¹³⁸Ba in the g7/2–d5/2–d3/2–h11/2–s1/2 shell model with a surface delta force, spin 0

¹³⁸Ba is modelled as six protons outside an inert ¹³²Sn core, in the finite basis of the orbits 0g7/2, 1d5/2, 1d3/2, 0h11/2 and 2s1/2 at ε = 0, 1, 2.4, 2.8 and 3 MeV. They interact only through the surface delta force −4πA δ(Ω₁₂), with all radial integrals set to 1 and A = 0.12 MeV. Bound E, the lowest of the 916 levels with spin I = 0 and either parity.

Bounds are rounded outwards (lower ones down, upper ones up). Gaps come from the printed numbers, and each set of other percentages is rounded to sum to 100%, counting any unlisted rest.

Some diagonal elements of the interaction V, in MeV:
g7/2–g7/2, J = 0, 2, 4, 6: −0.48, −0.11, −0.06, −0.03
g7/2–d5/2, J = 1…6: 0, −0.03, 0, −0.06, 0, −0.17
g7/2–d3/2, J = 2…5: −0.25, 0, −0.08, 0
d5/2–d5/2, J = 0, 2, 4: −0.36, −0.08, −0.03
d5/2–d3/2, J = 1…4: 0, −0.04, 0, −0.14
d3/2–d3/2, J = 0, 2: −0.24, −0.05
Between J = 0 pairs in g7/2, d5/2, d3/2, h11/2, s1/2, V ≈ [−0.48, −0.42, −0.34, −0.59, −0.24; −0.42, −0.36, −0.29, −0.51, −0.21; −0.34, −0.29, −0.24, −0.42, −0.17; −0.59, −0.51, −0.42, −0.72, −0.29; −0.24, −0.21, −0.17, −0.29, −0.12].

Average over all determinants of (g7/2)⁶. Pair counts times means of the unrounded V are 15·(−0.0686) for g7/2–g7/2. With Σε = 0, this centroid, taken without regard to spin, is −1.03.

H is the sum over 15 pairs of V + (ε₁ + ε₂)/5, whose lowest eigenvalues are at least −1.357 (J = 0⁺), −0.466 (J = 2⁺), −0.187 (J = 4⁺) and −0.080 (J = 6⁺). So E ≥ 15·(−1.357) ≥ −20.36. By Yang's bound one pair state holds at most 6·28/(2·32) = 21/8 pairs, so filling the multiplets gives E ≥ (21/8)·(−1.357) + (99/8)·(−0.466) ≥ −9.33.

Minimizing ⟨H⟩ over two-body density matrices that obey necessary conditions gives a lower bound. Coupled to good angular momentum, the matrix has 160 entries, with ⟨I²⟩ = 0. D, Q and G require ⟨O†O⟩ ≥ 0 for O = aa, a†a† and a†a, and T1 and T2 require ⟨O†O + OO†⟩ ≥ 0 for a†a†a† and a†a†a, in blocks labelled by the rank and parity of O. Where a row's optimum clearly violates a block not yet imposed, one is named.
conditions | blocks, largest size | E ≥ | gap | violated eigenvalue | time
D | 17, 9 | −11.6984 | 1143% | G(1⁺): −0.96 | 50 ms
DQ | 34, 9 | −11.6984 | 1143% | G(1⁺): −0.96 | 90 ms
DG | 37, 14 | −1.9506 | 7.2% | T2(5/2⁺): −0.0087 | 0.2 s
DQG | 54, 14 | −1.9506 | 7.2% | T2(5/2⁺): −0.0087 | 0.3 s
+T1 | 81, 37 | −1.9506 | 7.2% | T2(5/2⁺): −0.0087 | 2 s
+T2 | 112, 118 | −1.8928 | 0.51% | – | 25 s
From above, seniority 0 (29 states, 20 ms) gives −1.8568 and diagonalization in the better parity sector (31,124 states, 2 s) gives −1.8884. So −1.8928 ≤ E ≤ −1.8884 MeV, with the lower bound from the +T2 row, whose own certificate isn't printed. Gaps to that upper bound are shares of 0.8584 MeV, the trial state's gain below the centroid.

In the trial state, the DQG certificate's squares make up its gap of 0.0622 MeV (D 57%, G 43%). Of its 20 G blocks, these matter most. Listed, from unrounded values, are the lowest eigenvalue at the DQ optimum, the MeV lost if the block is dropped, its squares' value in the trial state, and the main transitions in its leading square (where that is well determined).
block | eigenvalue | loss | value | transitions
(1⁺) | −0.96 | 0.55 | 0.004 | –
(3⁺) | −0.81 | 0.13 | 0.01 | 89% h11/2→h11/2, 5% g7/2→g7/2
(5⁺) | −0.79 | 0.060 | 0.003 | 93% h11/2→h11/2, 5% g7/2→g7/2
(2⁻) | −0.65 | 0.036 | 0.002 | 99% h11/2→g7/2
(2⁺) | −0.77 | 0.015 | 0.005 | 22% d3/2→d5/2, 18% d3/2→g7/2, 16% d5/2→g7/2
(4⁺) | −0.77 | 0.0051 | 0.002 | 32% d5/2→g7/2, 29% s1/2→g7/2, 27% d3/2→d5/2

The orbits' occupations (uncertified), and the number of pairs in the fullest J = 0 state:
optimum | g7/2 | d5/2 | d3/2 | h11/2 | s1/2 | pairs
DQ | 2.76 | 1.12 | 0.48 | 1.43 | 0.21 | 10.27
DQG | 5.59 | 0.27 | 0.04 | 0.08 | 0.01 | 1.65
+T1 | 5.59 | 0.27 | 0.04 | 0.08 | 0.01 | 1.65
+T2 | 5.62 | 0.26 | 0.04 | 0.08 | 0.01 | 1.66
seniority 0 | 5.61 | 0.27 | 0.03 | 0.08 | 0.01 | 1.68
diagonalization | 5.62 | 0.25 | 0.04 | 0.08 | 0.01 | 1.66

The lowest level of each of these spins, with the same H, has these two lower bounds and upper bound:
I | DQG | +T2 | E ≤
0 | −1.96 | −1.90 | −1.88
2 | −1.92 | −1.84 | −1.32
4 | −1.81 | −1.67 | −1.24
6 | −1.61 | −1.36 | −1.21
8 | −1.28 | −0.89 | −0.19
10 | −0.79 | −0.26 | −0.10
Above the I = 0 level, I = 2 lies at 0.04 to 0.58, I = 4 lies at 0.21 to 0.66 and I = 6 lies at 0.52 to 0.69 MeV, and I = 8 and 10 lie above it too.